Stability against breakup of a biexciton with hole masses 3 and 2 and electron mass 1

Four point charges move in continuous three-dimensional space, with H = Σ pᵢ²/2mᵢ + Σᵢ<ⱼ qᵢqⱼ/rᵢⱼ and ħ = 1. Particles 1 to 4 have charges +1, +1, −1, −1 and masses 3, 2, 1, 1. E is the bottom of the spectrum, at zero total momentum, with identical particles symmetric in space. Labels such as 13 name groups of particles. Is there a bound state, and by how much?

All bounds are rounded outwards (lower ones down, upper ones up), with T and the required −V rounded up. Percentages come from the printed numbers and, except the first trial function's, are rounded down.

By the HVZ theorem the continuum starts at the lowest breakup into two fragments. A trial energy proves binding only against lower bounds on those. A fragment with no attraction counts as 0, and a pair with attraction −g/r and ν = 1/mᵢ + 1/mⱼ has −g²/(2ν). Triples are bounded below by a verified local energy (Barta) or by their pairs. Upper bounds come from Gaussians or from their own breakups. Rounded outwards:
13, 14: g = 1, ν = 4/3, energy −0.375
23, 24: g = 1, ν = 1.5, energy [−0.33334, −0.33333]
123, 124: [−0.38386, −0.38134], at least 1.6% below its pair 13
134: [−0.39500, −0.39213], at least 4.5% below its pair 13
234: [−0.35044, −0.34837], at least 4.5% below its pair 23

The breakups, up to symmetry, are:
fragments | their charges | energy
13 + 24 | 0, 0 | [−0.70834, −0.70833]
134 + 2 | −1, +1 | [−0.39500, −0.39213]
123 + 4 | +1, −1 | [−0.38386, −0.38134]
234 + 1 | −1, +1 | [−0.35044, −0.34837]
12 + 34 | +2, −2 | 0
The lowest is 13 + 24.

A first trial function is exp(−Σ aᵢⱼrᵢⱼ²), with a₁₃ = a₁₄ = 0.070, a₂₃ = a₂₄ = 0.053 and the rest zero. Its kinetic energy is (3/2)Σaν ≈ (3/2)(2 × 0.070 × 4/3 + 2 × 0.053 × 1.5) ≈ 0.519. Each ⟨1/r⟩ is √(8/(πΩ)), where Ω is the pair's resistance in a network of conductances aᵢⱼ: Ω₁₂ = 16.58, Ω₁₃ = Ω₁₄ = 11.21, Ω₂₃ = Ω₂₄ = 13.50, Ω₃₄ = 16.26. The potential energy is 0.3919 − 2 × 0.4766 − 2 × 0.4343 + 0.3957 ≈ −1.034. The total, about −0.515, is 27% short of −0.70834.

Sums of such Gaussians, symmetrized and with every aᵢⱼ locally optimized as a random search adds terms, under a growing cap on their widths, give in ball arithmetic the upper bounds U. Margins are relative, and rounded down.
Gaussians | U | margin below −0.70834 | seconds
1 | −0.601 | −15.2% | 0.04
3 | −0.691 | −2.45% | 0.1
8 | −0.724 | 2.21% | 0.3
20 | −0.73449 | 3.69% | 1.0
60 | −0.73683 | 4.02% | 3.1
200 | −0.73702 | 4.04% | 14

U first passes −0.70834 with eight Gaussians. The system is bound, by at least 0.0286. A separate comparison with the clamped-nuclei curve of H₂ gives E ≥ −0.8158, so the binding energy is at most 0.108.

In the last trial state (⟨1/r⟩ is rounded so as to raise the energy, and ⟨r⟩ is uncertified):
pairs | qᵢqⱼ | ⟨1/r⟩ | ⟨r⟩ | ⟨r⟩ of the pair alone
12 | +1 | 0.33614 | 3.81 | –
13, 14 | −1 | 0.55770 | 2.92 | 2.00
23, 24 | −1 | 0.50792 | 3.11 | 2.25
34 | +1 | 0.32109 | 4.12 | –
Its potential energy is thus V ≤ −1.4740, and its kinetic energy is found to be T ≤ 0.31191/m₁ + 0.24375/m₂ + 0.25560/m₃ + 0.25560/m₄. For other masses the same state, best dilated, gives E ≤ −V²/(4T). That proves binding if it's below each breakup whose fragments don't have opposite charges, since a 1/r tail binds any that do. For example:
change | T | E ≤ | those breakups ≥ | verdict
m₁ × 0.8 | 0.76304 | −0.7118 | −0.6863 (13 + 24) | bound
m₁ × 1.25 | 0.71626 | −0.7583 | −0.7281 (13 + 24) | bound
m₂ × 0.8 | 0.76752 | −0.7076 | −0.6827 (13 + 24) | bound
m₂ × 1.25 | 0.71267 | −0.7621 | −0.7322 (13 + 24) | bound
m₃ × 0.8 | 0.80095 | −0.6781 | −0.6608 (14 + 23) | bound
m₃ × 1.25 | 0.68593 | −0.7918 | −0.7746 (13 + 24) | bound
m₃ and m₄ × 0.8 | 0.86485 | −0.6280 | −0.6016 (13 + 24) | bound
m₃ and m₄ × 1.25 | 0.63481 | −0.8556 | −0.8258 (13 + 24) | bound
At the original masses it's enough that −V ≥ 1.4452 > √(4 × 0.73705 × 0.70834). The repulsions add up to at most 0.6573 and can only raise thresholds, so they could all be 4.3% stronger.

Suppose that only one level of the trial state's symmetry lay below ρ = −0.70834, which isn't proved. With the state's variance of 0.0101 and ρ − U ≥ 0.0286, Temple's inequality would give E ≥ −0.7370275 − 0.0101/0.0286 ≥ −1.091, no better than −0.8158. A further calculation, which weights the residual by the inverse kinetic energy (Lehmann and Goerisch), would give −0.737444. Without the hypothesis, this shows only that some level lies between that value and ρ.